Delsarte–Yudin and Cohn–Woo three-point bounds for 30 particles on the sphere S³ with the Coulomb repulsion 1/r

N = 30 classical particles lie on the unit sphere in ℝ⁴, and r is the chord between two. The energy E sums 1/r over all 435 pairs, and E₀ is its minimum.

Bounds are rounded outwards (lower ones down, upper ones up). The percentages that pairs and triples leave or close come from the printed bounds.

With t = x·y = 1 − r²/2, a pair has f(t) = 1/(2 − 2t)^(1/2). The zonal polynomials of S³ are P₁ = t, P₂ = (4t² − 1)/3, P₃ = 2t³ − t, P₄ = (16t⁴ − 12t² + 1)/5, P₅ = (16t⁵ − 16t³ + 3t)/3, P₆ = (64t⁶ − 80t⁴ + 24t² − 1)/7, … By the addition theorem, each structure factor S_k = 1 + (1/15) Σ_pairs P_k(t) is a sum of squares. For h = Σ c_k P_k,
E = 450 c₀ − 15 h(1) + Σ_pairs (f − h) + 15 Σ_(k≥1) c_k S_k,
so E₀ ≥ 450 c₀ − 15 h(1) if h ≤ f and c₁, c₂, … ≥ 0.

Where should h touch f? The uniform moments are ⟨t^j⟩ = 0, 1/4, 0, 1/8, 0, 5/64, … If S₁ to S_m vanished, a particle's 29 partners would have Σ t^j = 30⟨t^j⟩ − 1 = −1, 13/2, −1, 11/4, −1, 43/32, … up to j = m. Rule m, the Gauss or Radau quadrature for these sums, puts w partners at each root t of a polynomial. As f's derivatives are nonnegative, its Hermite interpolant there is an h ≤ f. Each has c_k ≥ 0, and proves E₀ ≥ 15 Σ w f. The last column is the rule's own 1 + Σ w P_(m+1)(t), which no real configuration can make negative. All entries are calculated from the unrounded t and w.
m | polynomial | t (w) | f(t) | lower bound | S_(m+1)
1 | 29t + 1 | −1/29 (29) | 0.6952 | 302.4 | −8.6
2 | (t + 1)(56t − 11) | −1 (5.6), 0.196 (23.4) | 0.5000, 0.7888 | 318.8 | −8.8
3 | 50t² + 6t − 11 | −0.533 (13.72), 0.413 (15.28) | 0.5711, 0.9228 | 329.06 | −3.8
4 | (t + 1)(66t² − 10t − 11) | −1 (1.85), −0.339 (15.04), 0.491 (12.12) | 0.5000, 0.6110, 0.9911 | 331.79 | −3.0
5 | 16t³ + 6t² − 6t − 1 | −0.760 (5.71), −0.153 (13.3), 0.538 (9.99) | 0.5330, 0.6586, 1.040 | 332.907 | 0
The rule for m = 6 is the same. Rule 5 has S₇ = 4.7, S₈ = 1.9, S₉ = −1.6, S₁₀ = 0.86, S₁₁ = 0.99. Imposing S_k ≥ 0 up to k = 20 gives 333.005.

For an explicit h of degree 5, round the nodes to −0.75, −0.75, −0.15, −0.15, 0.55, 0.55 (doubled where h is tangent). Calculated unrounded and shown to 6 decimals, f's divided differences are
order 0: 0.534522, 0.534522, 0.65938, 0.65938, 1.054093, 1.054093
order 1: 0.152721, 0.208097, 0.286687, 0.563874, 1.171214
order 2: 0.092293, 0.130984, 0.395982, 0.867628
order 3: 0.064485, 0.203844, 0.67378
order 4: 0.1072, 0.361489
order 5: 0.195607
h = 0.534522 + 0.152721(t + 0.75) + 0.092293(t + 0.75)² + 0.064485(t + 0.75)²(t + 0.15) + 0.1072(t + 0.75)²(t + 0.15)² + 0.195607(t + 0.75)²(t + 0.15)²(t − 0.55)
= 0.706414 + 0.34434t + 0.237906t² + 0.266246t³ + 0.351709t⁴ + 0.195607t⁵
= 0.809854 + 0.538591 P₁ + 0.376266 P₂ + 0.230927 P₃ + 0.109909 P₄ + 0.036676 P₅.
Here f − h = (t + 0.75)²(t + 0.15)²(t − 0.55)² f⁽⁶⁾(ξ)/720 ≥ 0, h(1) = 2.102223 and E₀ ≥ 332.90.

Could real particles follow rule 5? Call its shells A, B, C. The polynomials ℓ_a = Σ ℓ_ak P_k that are 1 on shell a and 0 on the others are 0.2128 − 0.4885 P₁ + 0.9513 P₂, 0.3789 − 0.5295 P₁ − 1.7876 P₂, 0.4083 + 1.0181 P₁ + 0.8363 P₂. Sums of their products would be uniform averages, so a pair in shell c, at t, would carry 30 Σ ℓ_ak ℓ_bk P_k(t)/n_k − ℓ_a(1)δ_bc − ℓ_b(1)δ_ac triangles with the other sides a and b, where n_k = 1, 4, 9 counts harmonics. The table uses the unrounded t and ℓ, and takes each triangle on one of its sides.
ab on c | Gram determinant | count
AA on A | −1.612 | −0.035
AB on A | −0.356 | 0.404
AC on A | 0.177 | 4.339
BB on A | 0.34 | 7.364
BC on A | 0.234 | 5.536
CC on A | −0.597 | 0.112
BB on B | 0.923 | 4.642
BC on B | 0.689 | 4.502
CC on B | 0.309 | 3.109
CC on C | 0.443 | 4.781
The count is negative for AA on A. The count is positive, although a negative determinant forbids the triangle, for AB on A and CC on A.

For three distinct particles x, y, z let u = x·y, v = x·z, p = y·z − uv and q = (1 − u²)(1 − v²). The zonal polynomials of the azimuths about x become Q₀ = 1, Q₁ = p, Q₂ = (3p² − q)/2, Q₃ = (5p³ − 3pq)/2, Q₄ = (35p⁴ − 30p²q + 3q²)/8, Q₅ = (63p⁵ − 70p³q + 15pq²)/8, … Averaged over triples, M_k[i, j] = 28⟨u^i v^j Q_k⟩ + ⟨u^(i+j) (1 − u²)^k⟩ is positive semidefinite, by the same addition theorem, and the Gram determinant requires q ≥ p². A semidefinite program adds this up to total degree D, and interval arithmetic verifies its bound.
D | moments | nearest shells t (w) with w > 0.06, uncertified | lower bound | seconds
10 | 66 | −0.79 (4.5), −0.4 (4.6), −0.29 (0.4), −0.07 (9.8), 0.55 (9.6) | no gain | 0.7
12 | 101 | …, −0.43 (3.2), −0.27 (3), −0.05 (8.7), 0.54 (9.4), 0.62 (0.1) | 333.016 | 2.3
14 | 146 | …, −0.26 (6.7), −0.03 (6.6), 0.25 (0.4), 0.55 (9), 0.62 (0.3) | 333.049 | 3.7
16 | 203 | …, −0.39 (4.4), −0.13 (8.2), 0.1 (2.5), 0.39 (0.6), 0.55 (8.8) | 333.080 | 10

The best of 1000 numerical descents has, numerically, 16 kinds of site, with t from −0.881 to 0.633. Its verified energy gives 333.080 ≤ E₀ ≤ 333.260. Random positions average 369.24, so the correlation energy (the amount that the upper bound saves) is 35.98. Pairs alone leave 0.71% of the correlation energy. Triples close 0% of that at D = 10, 4.3% at D = 12, 17.3% at D = 14 and 29.4% at D = 16, leaving 0.50%.

At D = 16 the gain over pairs (uncertified) falls to 19% without M₁, 52% without M₂, 46% without M₃, 79% without M₄ and 62% without M₅. It stays above 95% without any one of q ≥ p² and M₀. These tests don't cover the other constraints. S₁ to S₉ are 0, 0, 0, 0.0044, 0.00029, 0.61, 3.7, 1.3, 0.18 in the relaxed optimum (where 0 means under 10⁻⁴) and 2.0×10⁻⁷, 0.00031, 0.0018, 0.0070, 0.054, 0.84, 3.3, 1.1, 0.30 in the trial. On the trial, the certificate's slack comes from penalized triangles (33%), M₄ (19%), M₅ (16%), M₃ (10%), M₂ (9%), M₁ (6%) and smaller terms (7%). No pair's slack can exceed the gap, so interval bounds on it show that a ground state has every r ≥ 0.37.